The best order of 6 unequal ions in a linear harmonic trap

6 classical particles move on the x axis: 1 of kind A (charge q = 2, trap energy 0.5x²), 3 of kind B (charge q = 6, trap energy 0.5x²) and 2 of kind C (charge q = 9, trap energy 0.5x²). A pair at distance r adds qq′/r. Find the order in the ground state, and enclose its energy E₀.

Bounds, including the cost of other orders, are rounded outwards (lower ones down, upper ones up), and the closest rival's energy down and its slack up. Percentages come from the printed bounds.

Clusters first. Write each trap energy as kx²/2. The k total 6, so Lagrange's identity bounds the trap energy below by Σ_pairs kk′r²/12, and each pair can be minimized alone.
pair | number | energy | best r | minimum
AB | 3 | (1/12)r² + 12/r | 4.16 | 4.3267
AC | 2 | (1/12)r² + 18/r | 4.762 | 5.6696
BB | 3 | (1/12)r² + 36/r | 6 | 9.0000
BC | 6 | (1/12)r² + 54/r | 6.868 | 11.7933
CC | 1 | (1/12)r² + 81/r | 7.862 | 15.4536
So E₀ ≥ 137.53. The sum of a triple's three such pair energies has the minimum (certified as below) BAB 18.1241 (×3), BAC 22.1567 (×6), CAC 27.0312 (×1), BBB 30.1245 (×1), BBC 35.7296 (×6), CBC 42.0638 (×3). Each pair lies in 4 triples, and dividing the total by 4 gives E₀ ≥ 146.25. The 15 clusters of 4, divided by 6, give 156.48. The 6 clusters of 5, divided by 4, give 163.27.

In a fixed order each pair energy is convex in x′ − x, so it lies above its tangent at trial positions, a constant force qq′/r². The particles then decouple. With G the net force on one from the others, minimizing kx²/2 − Gx gives E ≥ E_trial − Σ (kx − G)²/(2k) for that whole order. Take CBABBC at −6.7, −3, −1.1, 0.7, 3.3, 6.9. For each later particle, a row gives the distance, the pair energy and the force on that particle.
C₁ | 3.7, 14.595, 3.944 | 5.6, 3.214, 0.574 | 7.4, 7.297, 0.986 | 10, 5.4, 0.54 | 13.6, 5.956, 0.438
B₂ | 1.9, 6.316, 3.324 | 3.7, 9.73, 2.63 | 6.3, 5.714, 0.907 | 9.9, 5.455, 0.551
A₃ | 1.8, 6.667, 3.704 | 4.4, 2.727, 0.62 | 8, 2.25, 0.281
B₄ | 2.6, 13.846, 5.325 | 6.2, 8.71, 1.405
B₅ | 3.6, 15, 4.167
particle | G | kx | slack
C₁ | −6.482 | −6.7 | 0.024
B₂ | −3.468 | −3 | 0.11
A₃ | −0.707 | −1.1 | 0.077
B₄ | 0.59 | 0.7 | 0.0061
B₅ | 3.225 | 3.3 | 0.0028
C₆ | 6.842 | 6.9 | 0.0017
The rows' pair energies sum to 36.462 + 27.215 + 11.644 + 22.556 + 15, and the trap adds 57.045. The minimum for CBABBC is therefore in [169.70, 169.93].

trial for CBABBC | lower | upper | gap/E₀
equal spacing 2.7 from −6.75, matched to the equilibrium | 113 | 178 | 38%
equilibrium rounded to 0.1 | 169.70 | 169.93 | 0.14%
equilibrium rounded to 0.01 | 169.8984 | 169.9009 | 0.0015%
equilibrium rounded to 0.001 | 169.9006517 | 169.9006591 | 4.4×10⁻⁶%
Measured from the final upper bound, the cluster bounds leave 19%, 14%, 7.9% and 3.9%.

The closest rival, CABBBC, taken at −6.4, −3.3, −1.6, 0.9, 3.4, 7, has the unbalanced forces 0.157, −0.096, 0.166, −0.658, 0.463, −0.031, so it can't go below its energy less its slack, 173.484 − 0.355 = 173.129. Certifying all 30 orders (up to reflection) at their equilibria, in interval arithmetic, took 0.05 s. The table has the lowest 14 and the highest two.
rank | order | spacings | E, at least
1 | CBABBC | 3.62, 1.96, 1.76, 2.59, 3.60 | 169.9006584
2 | CABBBC | 3.05, 1.71, 2.46, 2.58, 3.57 | 173.45
3 | BCABBC | 3.29, 2.35, 1.79, 2.59, 3.59 | 175.37
4 | BCBABC | 3.25, 3.01, 1.76, 1.96, 3.62 | 175.60
5 | BBBACC | 2.93, 2.57, 1.80, 2.34, 3.99 | 175.74
6 | BBABCC | 2.96, 1.96, 1.74, 3.01, 3.95 | 176.39
7 | BBCABC | 2.91, 2.92, 2.08, 2.00, 3.62 | 177.63
8 | BBACBC | 2.95, 1.99, 2.05, 2.95, 3.58 | 177.98
9 | BCBBAC | 3.23, 3.00, 2.46, 1.70, 3.05 | 179.30
10 | BABBCC | 2.41, 1.65, 2.44, 3.00, 3.93 | 180.49
11 | BBBCAC | 2.89, 2.55, 2.85, 1.98, 3.10 | 181.15
12 | BCABCB | 3.28, 2.35, 1.79, 3.01, 3.24 | 181.16
13 | BACBBC | 2.45, 1.93, 2.85, 2.58, 3.56 | 181.50
14 | BBCBAC | 2.89, 2.90, 2.82, 1.69, 3.06 | 181.60
29 | ABBCCB | 1.61, 2.43, 2.79, 3.35, 3.18 | 197.41
30 | ABCCBB | 1.59, 2.75, 3.22, 2.86, 2.85 | 199.42
The first equilibrium's energy is at most 169.9006585. So 169.9006584 ≤ E₀ ≤ 169.9006585, and the ground state is CBABBC. Any inequivalent order costs at least 3.5 more, about 2.1% of E₀.